Weighted cluster bounds for the t–J–V model on the sawtooth chain at n = 2/3

Spin-½ electrons move on an infinite one-dimensional lattice with sites A and B in each cell, and the operators c are projected so that no site is doubly occupied. Each cell's bonds, with the far end's cell offset in brackets, are of two types:
  α (base): A–A(1), with t = −1, J = 1.5
  β (teeth): A–B, B–A(1), with t = −1.5, J = 3.38
Coordination numbers are 4 for A, and 2 for B.

  H = Σ_bonds [−t T_ij + V n_i n_j + J(S_i·S_j − (1/4) n_i n_j)],

with T_ij = Σ_σ (c†_iσ c_jσ + h.c.), n_i = n_i↑ + n_i↓ and S_i the spin at i. Here V = 1. There are n = 2/3 electrons per site, or 4/3 per cell, and e is the ground-state energy per site. How well do clusters of 2 to 10 sites bound e from below?

Bounds are rounded outwards (lower ones down, upper ones up), and levels are rounded down unless marked “about”; a tiny safety margin can shift even round values. Unless stated otherwise, gaps and percentages come from the printed numbers.

Single bonds. Sharing each site's terms equally among its bonds writes H − μ Σ n_i, with μ = −2.3, as a sum of two-site operators h.
  α, 1 per cell (1 = A, 2 = A): h = T_12 + 1.5 S_1·S_2 + 0.625 n_1 n_2 + 0.575(n_1 + n_2). With N = 0 to 2 electrons the lowest levels are 0, −0.425 and 0.65.
  β, 2 per cell (1 = A, 2 = B): h = 1.5 T_12 + 3.38 S_1·S_2 + 0.155 n_1 n_2 + 0.575 n_1 + 1.15 n_2. The levels are 0, −0.6649 and −0.655.
A cell has ⟨Σ n_i⟩ = 4/3, so e ≥ [−0.425 + 2 × (−0.6649) − 2.3 × 4/3]/2 ≥ −2.4108.

Upper bounds come from trial states. Uncorrelated sites, filled at random, have energy 187/900. A Fermi sea with one fixed spin direction on each site in a tripled cell (hardly any net spin, densities that differ by up to 0.54 on equivalent sites) gives e ≤ −0.6952. Matrix-product states of bond dimension 16 and 40 give e ≤ −1.2393 and −1.2401. A gap is the distance from a lower bound to −1.2401, relative to the energy 187/900 + 1.2401 ≈ 1.4479 gained over the uncorrelated sites.

Anderson's clusters. Averaging a ground state over the lattice's symmetries keeps its energy and gives equivalent terms equal means. So if a cluster operator h has the same total coefficient, for each type of term, as one cell of H − μ Σ n_i, then 2e − (4/3)μ = ⟨h⟩, which is at least the lowest level λ of h over all sectors of particle number and Sᶻ. Each bound has its own best μ, and a cluster's means refer to a mixture of the lowest states of h with the right density. The table gives the lower bound on e when each total is shared equally, and when the shares are optimized. Sites are named by position, so B1 is site B of cell 1.
row | sites | shape | bonds | largest sector | equal weights | optimized | gap | seconds
(a) | A0 B0 A1 | triangle | 1α 2β | 6 | −1.5851 | −1.5851 | 24% | <0.1
(b) | A0 B0 A1 B1 | triangle, one dangling site | 1α 3β | 12 | −1.4998 | −1.3878 | 10% | <0.1
(c) | A0 B0 A1 B1 A2 | two triangles | 2α 4β | 30 | −1.3854 | −1.3250 | 5.9% | 0.1
(d) | A0 B0 A1 B1 A2 B2 | two triangles, one dangling site | 2α 5β | 90 | −1.4721 | −1.3088 | 4.7% | 0.4
(e) | A0 B0 A1 B1 A2 B2 A3 | three triangles | 3α 6β | 210 | −1.3306 | −1.2807 | 2.8% | 0.4
(f) | A0 B0 A1 B1 A2 B2 A3 B3 | three triangles, one dangling site | 3α 7β | 560 | −1.3627 | −1.2743 | 2.4% | 1
(g) | A0 B0 A1 B1 A2 B2 A3 B3 A4 | four triangles | 4α 8β | 1680 | −1.3287 | −1.2667 | 1.8% | 1
(h) | A0 B0 A1 B1 A2 B2 A3 B3 A4 B4 | four triangles, one dangling site | 4α 9β | 4200 | −1.3317 | −1.2608 | 1.4% | 19
With equal weights (d), (f) and (h) each lose to some smaller cluster. Optimized, (c) with 5 sites beats every equal-weight row.

Number the sites as listed, from 1. Row (b) has bonds α 13, β 12 23 34. Its optimized weights, at μ = −0.64, round to
  h = T_13 + 1.15 T_12 + 1.3 T_23 + 0.55 T_34 + 1.5 S_1·S_3 + 1.84 S_1·S_2 + 2.8 S_2·S_3 + 2.12 S_3·S_4 + 0.625 n_1 n_3 − 0.41 n_1 n_2 − 0.15 n_2 n_3 + 0.87 n_3 n_4 + 0.26 n_1 + 0.38 n_3 + 1.03 n_2 − 0.39 n_4.
With 0, 1, 2, … electrons the lowest levels are about 0.00, −1.03, −1.923, −1.925, −0.92. The proved minimum gives e ≥ [−1.9253 − 0.64 × 4/3]/2 ≥ −1.3894. A separate certificate, not shown, has less rounded coefficients, and its own minimum over all particle numbers gives −1.3878.

Row (c) has bonds α 13 35, β 12 23 34 45. Its optimized weights, at μ = −0.98, round to
  h = (T_13 + T_35)/2 + 1.02(T_12 + T_45)/2 + 1.98(T_23 + T_34)/2 + 1.5(S_1·S_3 + S_3·S_5)/2 + 1.87(S_1·S_2 + S_4·S_5)/2 + 4.89(S_2·S_3 + S_3·S_4)/2 + 0.625(n_1 n_3 + n_3 n_5)/2 + 0.16(n_1 n_2 + n_4 n_5)/2 + 0.15(n_2 n_3 + n_3 n_4)/2 − 0.01(n_1 + n_5)/2 + 0.99 n_3 + 0.98(n_2 + n_4)/2.
The levels are about 0.00, −0.69, −1.342, −1.342, −1.346, 0.0009. The proved minimum gives e ≥ [−1.3461 − 0.98 × 4/3]/2 ≥ −1.3264. A separate certificate with less rounded coefficients gives −1.3250.

Row (g) has bonds α 13 35 57 79, β 12 23 34 45 56 67 78 89. In its certificate, at μ = −0.6, h is the sum over rows of the coefficient times the average of the operators.
operators | equal share | mean at equal shares (uncertified) | optimized coefficient, rounded
T_ij on α bonds, total 1:
  T_13, T_79 | 1/2 | −0.57 | 0.31
  T_35, T_57 | 1/2 | −0.09 | 0.69
T_ij on β bonds, total 3:
  T_12, T_89 | 1/4 | −0.24 | 0.36
  T_23, T_78 | 1/4 | −0.10 | 0.65
  T_34, T_67 | 1/4 | −0.49 | 0.87
  T_45, T_56 | 1/4 | −0.45 | 1.12
S_i·S_j on α bonds, total 1.5:
  S_1·S_3, S_7·S_9 | 1/2 | −0.04 | 0.35
  S_3·S_5, S_5·S_7 | 1/2 | −0.05 | 1.15
n_i n_j on α bonds, total 0.625:
  n_1 n_3, n_7 n_9 | 1/2 | 0.11 | −0.265
  n_3 n_5, n_5 n_7 | 1/2 | 0.35 | 0.89
S_i·S_j on β bonds, total 6.76:
  S_1·S_2, S_8·S_9 | 1/4 | −0.33 | 0.39
  S_2·S_3, S_7·S_8 | 1/4 | −0.30 | 1.49
  S_3·S_4, S_6·S_7 | 1/4 | −0.06 | 2.04
  S_4·S_5, S_5·S_6 | 1/4 | −0.24 | 2.84
n_i n_j on β bonds, total 0.31:
  n_1 n_2, n_8 n_9 | 1/4 | 0.44 | −0.43
  n_2 n_3, n_7 n_8 | 1/4 | 0.45 | −0.14
  n_3 n_4, n_6 n_7 | 1/4 | 0.22 | 0.15
  n_4 n_5, n_5 n_6 | 1/4 | 0.39 | 0.73
n_i on A, total 0.6:
  n_1, n_9 | 2/5 | 0.52 | 0.51
  n_3, n_7 | 2/5 | 0.52 | 0.51
  n_5 | 1/5 | 0.73 | −0.42
n_i on B, total 0.6:
  n_2, n_8 | 1/2 | 0.91 | 0.51
  n_4, n_6 | 1/2 | 0.63 | 0.09
The levels are about 0.00, −1.03, −1.62, −1.695, −1.730, −1.723, −1.734, −1.720, −1.59, −0.70. The proved minimum gives e ≥ [−1.7339 − 0.6 × 4/3]/2 ≥ −1.2670. A separate certificate with less rounded coefficients gives −1.2667. Equal weights let ⟨T_35⟩ exceed ⟨T_13⟩ by 0.48, and the optimum brings both to about −0.10.

Reweighting (g) gains 0.0620, or 70% of its gap at equal weights. By the unrounded bounds of separate runs, reweighting only S_i·S_j gives 47% of that gain, only n_i n_j gives 28%, only T_ij gives 27% and only n_i gives 26%. Reweighting all but S_i·S_j gives 60%, all but n_i n_j gives 93%, all but T_ij gives 83% and all but n_i gives 98%.

The gap 0.0266 of (g) splits among the terms of H by the difference of their uncertified means:
term | coefficient per site | mean in the bound | in the best trial state | part of the gap
T_ij on α bonds | 0.5 | −0.1046 | −0.1413 | −0.018
T_ij on β bonds | 1.5 | −0.4357 | −0.4154 | 0.030
S_i·S_j on α bonds | 0.75 | −0.0612 | −0.0471 | 0.011
n_i n_j on α bonds | 0.3125 | 0.3112 | 0.3020 | −0.003
S_i·S_j on β bonds | 3.38 | −0.1976 | −0.1956 | 0.007
n_i n_j on β bonds | 0.155 | 0.3586 | 0.3589 | 0.00005

Result: −1.2608 ≤ e ≤ −1.2401, a gap of 1.4%. The lower bound comes from row (h), by a separate certificate that is not shown. The best mean-field energy found, −0.6952, is too high by 0.5449 to 0.5656.